A lower bound worked in full for triplet dichlorocarbene (CCl₂) with C–Cl1 at 3.4 Å, (4e, 4o)

The model geometry, chosen for the triplet, is C2v, with these bond lengths in Å: each C–Cl 1.68. Angle: Cl1–C–Cl2 128°. From there C–Cl1 is set to 3.4 Å, the pieces moving rigidly. H is the Coulomb Hamiltonian of 4 electrons in the 4 natural orbitals of a ³A″ CASSCF/def2-SVP solution, with 18 inner orbitals (14 a′, 4 a″) kept full.

Orbitals (Cs labels; main atomic weights):
1 (a′): on C; C 2s 77%, C 2p 22%
2 (a″): C 2pπ
3 (a′): Cl1 3p
4 (a′): C 2p

With E_pq = Σ_σ a†_pσ a_qσ, and leaving out the constant energy of the nuclei and inner orbitals, H = Σ h_pq E_pq + ½ Σ (pq|rs)(E_pq E_rs − δ_qr E_ps). The integrals below, rounded to whole millihartrees (mEh), define this finite model, whose lower bounds say nothing about the continuum. Those not related to them by permutation symmetry are zero.
h₁₁ = −1845, h₂₂ = −1518, h₃₃ = −1049, h₄₄ = −1533, h₁₃ = −28, h₁₄ = 20, h₃₄ = −20
(11|11) = 609, (22|22) = 550, (33|33) = 540, (44|44) = 622, (11|22) = 525, (11|33) = 172, (11|44) = 577, (22|33) = 154, (22|44) = 521, (33|44) = 164
(12|12) = 93, (13|13) = 2, (14|14) = 116, (24|24) = 28, (34|34) = 1
(11|13) = 24, (11|14) = −1, (11|34) = 9, (12|23) = 6, (13|14) = 4, (13|22) = 21, (13|33) = −17, (13|34) = 1, (13|44) = 23, (14|22) = −1, (14|33) = −18, (14|34) = 7, (14|44) = −1, (22|34) = 8, (23|24) = 1, (33|34) = −13, (34|44) = 9

Enclose its lowest triplet energy E by a trial state and a certificate short enough to check.

Energy bounds are rounded outwards (lower ones down, upper ones up), and floors on eigenvalues and the certificate's constant are rounded down. Gaps come from the printed energies.

The determinant Φ with occupations |2110⟩ and parallel open spins has E₀ = 2h₁₁ + h₂₂ + h₃₃ + (11|11) + 2(11|22) + 2(11|33) + (22|33) − (12|12) − (13|13) = −4195. These orthogonal functions have its spin:
E₄₁²Φ/2, with coupling to Φ (14|14) = 116, lies −2h₁₁ + 2h₄₄ − (11|11) + (44|44) − 2(11|22) − 2(11|33) + 2(22|44) + 2(33|44) + (12|12) + (13|13) − (24|24) − (34|34) = 679 above it
On Φ and these, H − E₀ has the lower triangle [0; 116, 679]. The coefficients 1, −0.17 give E ≤ −4195 − 19.8169/1.0289 ≤ −4214.26. Full CI, which is numerically exact, gives E ≤ −4214.483, so the correlation energy E₀ − E is 19.483 mEh.

On 4 electrons, H is a sum over pairs of K = (h + h′)/3 + v, where h and h′ act on the pair's two electrons and v is their repulsion. A triplet has on average 2 singlet and 4 triplet pairs. Each costs at least K's lowest eigenvalue for its spin (the D condition). The normalized pair 11 has 2×(−1845)/3 + 609 = −621.0, and 12 has (−1845 − 1518)/3 + 525 ± 93. Here are K's blocks, as rounded lower triangles, each with a floor on its eigenvalues that was proved by exact elimination.
Singlet 11, 13, 14, 22, 33, 34, 44: [−621.0; 20.7, −790.7; 8.0, 6.3, −433.0; 93.0, 8.5, 0, −462.0; 2.0, −37.2, 1.4, 0, −159.3; 5.7, −10.3, 20.7, 1.4, −27.8, −695.7; 116.0, 9.9, 8.0, 28.0, 1.0, 3.3, −400.0] ≥ −797.2
Singlet 12, 23, 24: [−503.0; 17.7, −701.7; 5.7, 2.3, −468.0] ≥ −703.3
Triplet 12, 23, 24: [−689.0; −5.7, −701.7; −5.7, 0.3, −524.0] ≥ −704.0
Triplet 13, 14, 34: [−794.7; −1.7, −665.0; 12.3, 6.7, −697.7] ≥ −796.3
So E ≥ −2×797.2 − 4×796.3 = −4779.6, a gap of 2901% of the correlation energy.

Holes give the Q condition. The full shell has the Fock elements F₁₁ = −1845 + 609 + 2×525 − 93 + 2×172 − 2 + 2×577 − 116 = 1101, F₂₂ = −1518 + 550 + 2×525 − 93 + 2×154 + 2×521 − 28 = 1311, F₃₃ = −1049 + 540 + 2×172 − 2 + 2×154 + 2×164 − 1 = 468, F₄₄ = −1533 + 622 + 2×577 − 116 + 2×521 − 28 + 2×164 − 1 = 1468, F₁₃ = 54, F₁₄ = −21 and F₃₄ = 5, and the energy tr(h + F) = −1597. Its 4 holes have −F for h and the same repulsion, and form 2 singlet and 4 triplet pairs.
Singlet 11, 13, 14, 22, 33, 34, 44: [−125.0; 8.5, −349.0; 8.5, 11.3, −163.3; 93.0, 8.5, 0, −324.0; 2.0, −49.5, 1.4, 0, 228.0; 5.7, −10.0, 12.0, 1.4, −20.7, −480.3; 116.0, 9.9, 8.5, 28.0, 1.0, 10.4, −356.7] ≥ −483.5
Singlet 12, 23, 24: [−186.0; 9.0, −439.0; 6.0, 7.3, −377.3] ≥ −440.2
Triplet 12, 23, 24: [−372.0; 3.0, −439.0; −6.0, 5.3, −433.3] ≥ −442.7
Triplet 13, 14, 34: [−353.0; 3.3, −395.3; 12.0, −2.0, −482.3] ≥ −483.5
So E ≥ −1597 − 2×483.5 − 4×483.5 = −4498.0, a gap of 1455%.

Subtracting squares first does better. Let γ_pq = ⟨E_pq⟩ and Γ_pq,rs = Σ_στ ⟨a†_pσ a†_qτ a_sτ a_rσ⟩ = Γ_qp,sr = Γ_rs,pq in a real state, so that ⟨H⟩ = Σ h_pq γ_pq + ½ Σ (pr|qs) Γ_pq,rs. ‖B‖² is ⟨B†B⟩ summed over any spin components, P†_pq = a†_p↑a†_q↓ + a†_q↑a†_p↓ (one term if p = q), and σ_pq = a†_p σ a_q with Pauli's matrices.
s₁ = ‖P†₃₃ − 0.06P†₁₃‖² = 1.0072 − 0.0036γ₁₁ − 1.0036γ₃₃ + 0.12γ₁₃ + 0.0036Γ₁₃,₁₃ + 0.0036Γ₁₃,₃₁ + 0.5Γ₃₃,₃₃ − 0.12Γ₁₃,₃₃
s₂ = ‖P†₁₂ + 0.28P†₂₃‖² = 2.1568 − γ₁₁ − 1.0784γ₂₂ − 0.0784γ₃₃ − 0.56γ₁₃ + Γ₁₂,₁₂ + Γ₁₂,₂₁ + 0.0784Γ₂₃,₂₃ + 0.0784Γ₂₃,₃₂ + 0.56Γ₁₂,₂₃ + 0.56Γ₁₂,₃₂
s₃ = ‖P†₁₄ + 0.65P†₁₁ + 0.14P†₄₄‖² = 2.4421 − 1.4225γ₁₁ − 1.0196γ₄₄ − 1.58γ₁₄ + 0.21125Γ₁₁,₁₁ + Γ₁₄,₁₄ + Γ₁₄,₄₁ + 0.0098Γ₄₄,₄₄ + 1.3Γ₁₁,₁₄ + 0.091Γ₁₁,₄₄ + 0.28Γ₁₄,₄₄
s₄ = ‖P†₁₁ + 0.44P†₂₂ + 0.2P†₄₄‖² = 1.2336 − γ₁₁ − 0.1936γ₂₂ − 0.04γ₄₄ + 0.5Γ₁₁,₁₁ + 0.0968Γ₂₂,₂₂ + 0.02Γ₄₄,₄₄ + 0.44Γ₁₁,₂₂ + 0.2Γ₁₁,₄₄ + 0.088Γ₂₂,₄₄
s₅ = ‖P†₁₄ + 0.12P†₁₃‖² = 2.0288 − 1.0144γ₁₁ − 0.0144γ₃₃ − γ₄₄ − 0.24γ₃₄ + 0.0144Γ₁₃,₁₃ + 0.0144Γ₁₃,₃₁ + Γ₁₄,₁₄ + Γ₁₄,₄₁ + 0.24Γ₁₃,₁₄ + 0.24Γ₁₃,₄₁
s₆ = ‖E₁₂ − 0.2E₂₄ + 0.07E₂₃‖² = γ₂₂ + 0.0049γ₃₃ + 0.04γ₄₄ − 0.028γ₃₄ + Γ₁₂,₂₁ + 0.0049Γ₂₃,₃₂ + 0.04Γ₂₄,₄₂ + 0.14Γ₁₃,₂₂ − 0.4Γ₁₄,₂₂ − 0.028Γ₂₃,₄₂
s₇ = ‖σ₁₁ + 0.09σ₁₃‖² = 3γ₁₁ + 0.0243γ₃₃ + 0.54γ₁₃ − 3Γ₁₁,₁₁ − 0.0162Γ₁₃,₁₃ − 0.0081Γ₁₃,₃₁ − 0.54Γ₁₁,₁₃
s₈ = ‖E₁₄ + 0.2E₄₁ − 0.14E₃₃ + 0.13E₂₂‖² = 0.04γ₁₁ + 0.0169γ₂₂ + 0.0196γ₃₃ + γ₄₄ + 1.04Γ₁₄,₄₁ + 0.0169Γ₂₂,₂₂ − 0.0364Γ₂₃,₂₃ + 0.0196Γ₃₃,₃₃ + 0.4Γ₁₁,₄₄ + 0.312Γ₁₂,₄₂ − 0.336Γ₁₃,₄₃
s₉ = ‖P†₁₁ + 0.21P†₄₄ + 0.14P†₁₃ + 0.03P†₃₄‖² = 1.0851 − 1.0196γ₁₁ − 0.0205γ₃₃ − 0.045γ₄₄ − 0.28γ₁₃ − 0.0084γ₁₄ − 0.0126γ₃₄ + 0.5Γ₁₁,₁₁ + 0.0196Γ₁₃,₁₃ + 0.0196Γ₁₃,₃₁ + 0.0009Γ₃₄,₃₄ + 0.0009Γ₃₄,₄₃ + 0.02205Γ₄₄,₄₄ + 0.28Γ₁₁,₁₃ + 0.06Γ₁₁,₃₄ + 0.21Γ₁₁,₄₄ + 0.0084Γ₁₃,₃₄ + 0.0084Γ₁₃,₄₃ + 0.0588Γ₁₃,₄₄ + 0.0126Γ₃₄,₄₄
s₁₀ = ‖E₂₄ − 0.33E₂₃ + 0.23E₁₂‖² = 0.0529γ₂₂ + 0.1089γ₃₃ + γ₄₄ − 0.66γ₃₄ + 0.0529Γ₁₂,₂₁ + 0.1089Γ₂₃,₃₂ + Γ₂₄,₄₂ − 0.1518Γ₁₃,₂₂ + 0.46Γ₁₄,₂₂ − 0.66Γ₂₃,₄₂

In ⟨H⟩ − 521s₁ − 21.6s₂ − 11s₃ − 199s₄ − 20.1s₅ − 74s₆ − 42.8s₇ − 55s₈ − 142s₉ − 3s₁₀, these coefficients change:
constant: −1.0072×521 − 2.1568×21.6 − 2.4421×11 − 1.2336×199 − 2.0288×20.1 − 1.0851×142 ≥ −1038.56
γ₁₁: −1845 + 0.0036×521 + 21.6 + 1.4225×11 + 199 + 1.0144×20.1 − 3×42.8 − 0.04×55 + 1.0196×142 ≈ −1572.3
γ₂₂: −1518 + 1.0784×21.6 + 0.1936×199 − 74 − 0.0169×55 − 0.0529×3 ≈ −1531.27
γ₃₃: −1049 + 1.0036×521 + 0.0784×21.6 + 0.0144×20.1 − 0.0049×74 − 0.0243×42.8 − 0.0196×55 + 0.0205×142 − 0.1089×3 ≈ −524.04
γ₄₄: −1533 + 1.0196×11 + 0.04×199 + 20.1 − 0.04×74 − 55 + 0.045×142 − 3 ≈ −1548.29
γ₁₃: −56 − 0.12×521 + 0.56×21.6 − 0.54×42.8 + 0.28×142 ≈ −89.78
γ₁₄: 40 + 1.58×11 + 0.0084×142 ≈ 58.57
γ₃₄: −40 + 0.24×20.1 + 0.028×74 + 0.0126×142 + 0.66×3 ≈ −29.33
Γ₁₁,₁₁: 304.5 − 0.21125×11 − 0.5×199 + 3×42.8 − 0.5×142 ≈ 260.08
Γ₁₂,₁₂: 525 − 21.6 = 503.4
Γ₁₂,₂₁: 93 − 21.6 − 74 − 0.0529×3 ≈ −2.76
Γ₁₃,₁₃: 172 − 0.0036×521 − 0.0144×20.1 + 0.0162×42.8 − 0.0196×142 ≈ 167.75
Γ₁₃,₃₁: 2 − 0.0036×521 − 0.0144×20.1 + 0.0081×42.8 − 0.0196×142 ≈ −2.6
Γ₁₄,₁₄: 577 − 11 − 20.1 = 545.9
Γ₁₄,₄₁: 116 − 11 − 20.1 − 1.04×55 = 27.7
Γ₂₂,₂₂: 275 − 0.0968×199 − 0.0169×55 ≈ 254.81
Γ₂₃,₂₃: 154 − 0.0784×21.6 + 0.0364×55 ≈ 154.31
Γ₂₃,₃₂: −0.0784×21.6 − 0.0049×74 − 0.1089×3 ≈ −2.38
Γ₂₄,₄₂: 28 − 0.04×74 − 3 = 22.04
Γ₃₃,₃₃: 270 − 0.5×521 − 0.0196×55 ≈ 8.42
Γ₃₄,₃₄: 164 − 0.0009×142 ≈ 163.87
Γ₃₄,₄₃: 1 − 0.0009×142 ≈ 0.87
Γ₄₄,₄₄: 311 − 0.0098×11 − 0.02×199 − 0.02205×142 ≈ 303.78
Γ₁₁,₁₃: 48 + 0.54×42.8 − 0.28×142 ≈ 31.35
Γ₁₁,₁₄: −2 − 1.3×11 = −16.3
Γ₁₁,₂₂: 93 − 0.44×199 = 5.44
Γ₁₁,₃₄: 8 − 0.06×142 = −0.52
Γ₁₁,₄₄: 116 − 0.091×11 − 0.2×199 − 0.4×55 − 0.21×142 ≈ 23.38
Γ₁₂,₂₃: 12 − 0.56×21.6 ≈ −0.1
Γ₁₂,₃₂: 42 − 0.56×21.6 ≈ 29.9
Γ₁₂,₄₂: −2 − 0.312×55 = −19.16
Γ₁₃,₁₄: 18 − 0.24×20.1 ≈ 13.18
Γ₁₃,₂₂: 12 − 0.14×74 + 0.1518×3 ≈ 2.1
Γ₁₃,₃₃: −34 + 0.12×521 = 28.52
Γ₁₃,₃₄: 2 − 0.0084×142 ≈ 0.81
Γ₁₃,₄₁: 8 − 0.24×20.1 ≈ 3.18
Γ₁₃,₄₃: −36 + 0.336×55 − 0.0084×142 ≈ −18.71
Γ₁₃,₄₄: 14 − 0.0588×142 ≈ 5.65
Γ₁₄,₂₂: 0.4×74 − 0.46×3 = 28.22
Γ₁₄,₄₄: −2 − 0.28×11 = −5.08
Γ₂₂,₄₄: 28 − 0.088×199 ≈ 10.49
Γ₂₃,₄₂: 2 + 0.028×74 + 0.66×3 ≈ 6.05
Γ₃₄,₄₄: 18 − 0.0126×142 ≈ 16.21
Sharing each, unrounded, among its equal moments gives new integrals, and a new K.
Singlet 11, 13, 14, 22, 33, 34, 44: [−528.05; 1.01, −533.64; 2.28, 3.29, −466.60; 5.44, 1.48, 19.95, −511.23; 2.00, −0.99, 1.41, 0, −332.51; −0.37, 0.81, 15.04, 1.41, −25.30, −526.03; 23.38, 4.00, 10.21, 10.49, 1.00, 4.55, −424.63] ≥ −534.06
Singlet 12, 23, 24: [−533.88; −0.06, −533.18; 0.18, 6.14, −483.48] ≥ −533.99
Triplet 12, 23, 24: [−528.37; −0.04, −528.41; −0.18, 0.08, −527.56] ≥ −528.44
Triplet 13, 14, 34: [−528.43; 0.11, −522.00; 0.00, 1.04, −527.78] ≥ −528.44
So E ≥ −1038.56 − 2×534.06 − 4×528.44 = −4220.44, a gap of 31%, and with the short trial state −4220.44 ≤ E ≤ −4214.26.

What each square buys, with the weights optimized afresh each time:
square | E ≥ with those up to it | E ≥ with all but it
s₁ | −4474 | −4543
s₂ | −4437 | −4234.8
s₃ | −4386.9 | −4226.1
s₄ | −4343.6 | −4316.4
s₅ | −4299.5 | −4227.4
s₆ | −4287.0 | −4287.0
s₇ | −4270.5 | −4275.9
s₈ | −4255.6 | −4257.7
s₉ | −4221.5 | −4255.6
s₁₀ | −4220.2 | −4221.5

A semidefinite program over all squares of aa, a†a† and a†a (DQG) certifies −4218.41 (a gap of 20%, in 0.03 s). Adding T1 and T2′, the sums of two squares of cubic operators whose three-electron terms cancel, gives −4214.484 (within 0.002 mEh).